Rydberg blockade on an 8×3 array, at detuning Δ = 1

24 atoms sit on a square grid of spacing 1:
  1  2  3
  4  5  6
  7  8  9
 10 11 12
 13 14 15
 16 17 18
 19 20 21
 22 23 24
A radius of 1.6 blockades 65 pairs. No such pair may be doubly excited. In units of half the Rabi frequency, H = −Σ σˣᵢ − Δk on the allowed configurations, where k counts excited atoms and Δ = 1. Bound the lowest energy E₀.

Bounds, including those on Hψ/ψ, ⟨k⟩ and the cliques' levels, are rounded outwards (lower ones down, upper ones up). Widths come from the printed bounds.

Keeping the blockade only inside the cliques {1,2,4,5}, {3,6}, {7,8,10,11}, {9,12}, {13,16}, {14,15,17,18}, {19,20,22,23}, {21,24} enlarges the space, which can only lower the energy. Each clique is then a superatom whose drive grows as √size, with lowest level −(1 + √(1 + 4×4))/2 > −2.562 and −(1 + √(1 + 4×2))/2 = −2, so E₀ ≥ −4×2.562 − 4×2 = −18.248.

Off-diagonal elements are ≤ 0, so E₀ ≥ min Hψ/ψ for any ψ > 0 (Barta). The N(k) configurations with k excitations leave at most F(k) atoms free to be excited. Take ψ = 0.77ᵏ. Then Hψ/ψ (last column) is lowest for an excited set that leaves the most free:
k | N | such a set | its free atoms | F | −k/0.77 − k − 0.77F ≥
0 | 1 | {} | {1…24} | 24 | −18.48
1 | 24 | {1} | {3,6…24} | 20 | −17.7
2 | 211 | {1,3} | {7…24} | 18 | −18.46
3 | 858 | {1,3,7} | {9,12…24} | 14 | −17.68
4 | 1736 | {1,3,7,9} | {13…24} | 12 | −18.44
5 | 1824 | {1,3,7,9,13} | {15,18…24} | 8 | −17.66
6 | 994 | {1,3,7,9,13,15} | {19…24} | 6 | −18.42
7 | 260 | {1,3,7,9,13,15,19} | {21,24} | 2 | −17.64
8 | 25 | {1,3,7,9,13,15,19,21} | {} | 0 | −18.39
So this ψ gives E₀ ≥ −18.48. From above, ψ = 0.9ᵏ weights the rows by N×0.81ᵏ ≈ 1, 19.4, 138, 456, 747, 636, 281, 59.5, 4.63. The unrounded weights give ⟨k⟩ ≥ 4.255, so E₀ ≤ −(1 + 2/0.9)⟨k⟩ ≤ −13.71.

Now let ψ be any function of k. Barta gives E₀ ≥ −18.04 if every ratio r(k) = ψ(k+1)/ψ(k) has F(k)r(k) ≤ 18.04 − k − k/r(k−1). Rounding each down:
  r(0) = 18.04/24 → 0.751
  r(1) = (18.04 − 1 − 1/0.751)/20 → 0.785
  r(2) = (18.04 − 2 − 2/0.785)/18 → 0.749
  r(3) = (18.04 − 3 − 3/0.749)/14 → 0.788
  r(4) = (18.04 − 4 − 4/0.788)/12 → 0.746
  r(5) = (18.04 − 5 − 5/0.746)/8 → 0.792
  r(6) = (18.04 − 6 − 6/0.792)/6 → 0.744
  r(7) = (18.04 − 7 − 7/0.744)/2 → 0.815
and finally 18.04 − 8 − 8/0.815 ≈ 0.22 ≥ 0. This is a tridiagonal eigenproblem with squared off-diagonals (k+1)F(k) = 24, 40, 54, 56, 60, 48, 42, 16. Rayleigh's upper bound replaces F(k) by its mean (k+1)N(k+1)/N(k), giving 24, 2²×211/24 ≈ 35.2, 3²×858/211 ≈ 36.6, 4²×1736/858 ≈ 32.4, 5²×1824/1736 ≈ 26.3, 6²×994/1824 ≈ 19.6, 7²×260/994 ≈ 12.8, 8²×25/260 ≈ 6.15.

Or each excited atom brings its own factor:
atoms | neighbours | factor | true occupation ≈
1, 3, 22, 24 | 1: {2,4,5} | 0.9 | 0.54
2, 23 | 2: {1,3,4,5,6} | 0.31 | 0.02
4, 6, 19, 21 | 4: {1,2,5,7,8} | 0.9 | 0.09
7, 9, 16, 18 | 7: {4,5,8,10,11} | 0.9 | 0.36
10, 12, 13, 15 | 10: {7,8,11,13,14} | 0.9 | 0.22
5, 20 | 5: {1,2,3,4,6,7,8,9} | 0.31 | 0.004
8, 17 | 8: {4,5,6,7,9,10,11,12} | 0.31 | 0.02
11, 14 | 11: {7,8,9,10,12,13,14,15} | 0.31 | 0.01
Of the 5933 configurations, none is worse than the first of these three:
  {2,8,14,20} excited, none free: −4 − 4/0.31 ≥ −16.904
  {2,8,14,23} excited, none free: −4 − 4/0.31 ≥ −16.904
  {2,8,17,23} excited, none free: −4 − 4/0.31 ≥ −16.904
So E₀ ≥ −16.904, against −18.48 with one factor.

Barta's and Rayleigh's bounds, each optimized separately, with parameters counted after symmetry and widths relative to the 6.8825 that driving provably gains below −8:
  ψ(k), from the two tridiagonal eigenvalues (8 parameters): [−18.0321, −13.8292], 61%
  a factor per excited atom (8 parameters, 0.1 s): [−16.8868, −14.7789], 31%
  × a function of k (15 parameters, 0.1 s): [−16.3120, −14.7918], 22%
  × a factor per free atom (22 parameters, 0.3 s): [−15.3234, −14.8676], 6.6%
  × pair factors at distance 2 in the blockade graph (41 parameters, 0.6 s): [−15.1595, −14.8718], 4.2%
  eigenvector (all 5933 configurations): [−14.8826, −14.8825]

Eigenvectors also give E₀ ≥ −13.7109 at Δ = 0.75 and −16.1713 at 1.25. By concavity in Δ, the ground state's ⟨k⟩ lies between 4(14.8825 − 13.7109) = 4.6864 and 4(16.1713 − 14.8825) = 5.1552.